Anharmonic zero-point energy of K₂O

In dimensionless normal coordinates q ∈ ℝ⁴, without rotational and Coriolis terms, model K₂O by H = Σωᵢ(pᵢ² + qᵢ²)/2 + V₃ + V₄ + 0.2Σqᵢ⁶, with pᵢ = −i∂ᵢ. In cm⁻¹, ω₁ = 541 (K–O stretch), ω₂ = 238 (K–O stretch), ω₃ = 70 (bend) and ω₄ = 70 (bend), and

V₃ = −46q₁²q₂ − 6.4q₂³ + 39(q₂q₃² + q₂q₄²),
V₄ = 1.3q₁⁴ + 1.8q₁²q₂² − 11(q₁²q₃² + q₁²q₄²) + 0.26q₂⁴ − 4.2(q₂²q₃² + q₂²q₄²) + 3.1(q₃⁴ + q₄⁴) + 6.2q₃²q₄².

These are the leading terms, rounded, of a fit to B3LYP/def2-TZVPP gradients, and the sextic wall is added by hand. Bound the lowest eigenvalue E. All claims are about this model, not about experiment.

Bounds, including any figure marked "at least", are rounded outwards (lower ones down, upper ones up), and the threshold for t is rounded up. Widths and percentages come from the printed numbers.

The wall is needed. Without it, the potential along q = t(0, −1, 1, 0) is 154t² − 32.6t³ − 0.84t⁴, negative beyond t = 4.26, so a wave packet moved out there has arbitrarily low energy.

The harmonic ground state has energy 459.5, plus ¾(1.3 + 0.26 + 6.2) + ¼(1.8 − 22 − 8.4 + 6.2) = 0.22 from V₄ and 1.5 from the wall. So E ≤ 461.22. At second order, V₃'s mean slopes lower this by 6.4²/476 = 0.086, and its three-quantum states by 2.456 (1.006 from q₂q₃²). The result, 458.678, is no bound.

For polynomials Wᵢ(q), ‖(∂ᵢ + Wᵢ)ψ‖² ≥ 0 says that pᵢ² ≥ ∂ᵢWᵢ − Wᵢ². So E ≥ L if the potential plus Σωᵢ(∂ᵢWᵢ − Wᵢ²)/2 − L is a sum of squares. A semidefinite program finds W and Gram matrices of sizes 10, 6, 6, 2, 6, 2, 2 and 1, which are then made exact and checked. The slack is the distance from L to the best upper bound, 458.513, relative to the 2.71 by which the harmonic state lies above that.

terms in Wᵢ | coefficients | L | slack | time
linear | 5 | 355.3 | 3810% | 100 ms
linear, and qᵢ², qᵢ³ | 10 | 399.6 | 2170% | 100 ms
any quadratic (without qᵢ³) | 12 | 418.7 | 1470% | 100 ms
cubic in qᵢ and one other mode | 28 | 457.90 | 23% | 100 ms
any cubic | 28 | 457.90 | 23% | 100 ms

Ritz's method gives E ≤ 460.88 with up to 2 quanta (15 states), 458.584 with up to 4 quanta (70 states), 458.530 with up to 6 quanta (210 states) and 458.513 with up to 14 quanta (3060 states).

The last certificate's largest terms are

W₁ ≈ 0.998q₁ − 0.069q₁q₂ − 0.014q₁q₃² − 0.014q₁q₄² + 0.003q₁³
W₂ ≈ q₂ + 0.1q₃² + 0.1q₄² − 0.042 − 0.036q₁²
W₃ ≈ 0.989q₃ + 0.215q₂q₃ − 0.036q₁²q₃ + 0.034q₃³ + 0.025q₃q₄²
W₄ ≈ 0.989q₄ + 0.215q₂q₄ − 0.036q₁²q₄ + 0.034q₄³ + 0.025q₃²q₄

To first order, 39q₂q₃² calls for 2·39/378 = 0.21 as the coefficient of q₂q₃ in W₃; the optimum has 0.21. The dual program is a relaxation: it minimizes the energy over moments of q that obey just these inequalities. The next table gives the fall in L when one Wᵢ alone is kept linear, and uncertified moments for linear W / cubic W / the best Ritz state.

mode | loss | ⟨q⟩ | ⟨q²⟩ | ⟨q⁴⟩
1 (541) | 8.5 | 0 | 0.539 / 0.506 / 0.505 | 6.75 / 0.76 / 0.76
2 (238) | 36 | −0.140 / −0.029 / −0.028 | 0.965 / 0.521 / 0.516 | 6.91 / 0.82 / 0.80
3 (70) | 0.92 | 0 | 0.821 / 0.502 / 0.496 | 7.95 / 0.75 / 0.73
4 (70) | 0.92 | 0 | 0.821 / 0.502 / 0.496 | 7.95 / 0.75 / 0.73

Of the first row's slack, the second row (one-mode terms) removes 43%, and the fourth (those and pairs of modes) 99.41%. For this model of K₂O, 457.90 ≤ E ≤ 458.513, a width of 0.13% of E. The harmonic value 459.5 is too high by at least 0.98, and the second-order one is too high by at least 0.16. With the wall raised from 0.2, the same methods give [459.7, 461.3] (width 1.6) at 0.6 and [465.2, 469.3] (width 4.1) at 2.

Gaps and ratios use the printed bounds unless stated. Intermediate decimals and uncertified values are each rounded from full precision. The final lower bound is the row 'any cubic', and needs its whole certificate, not just the terms printed.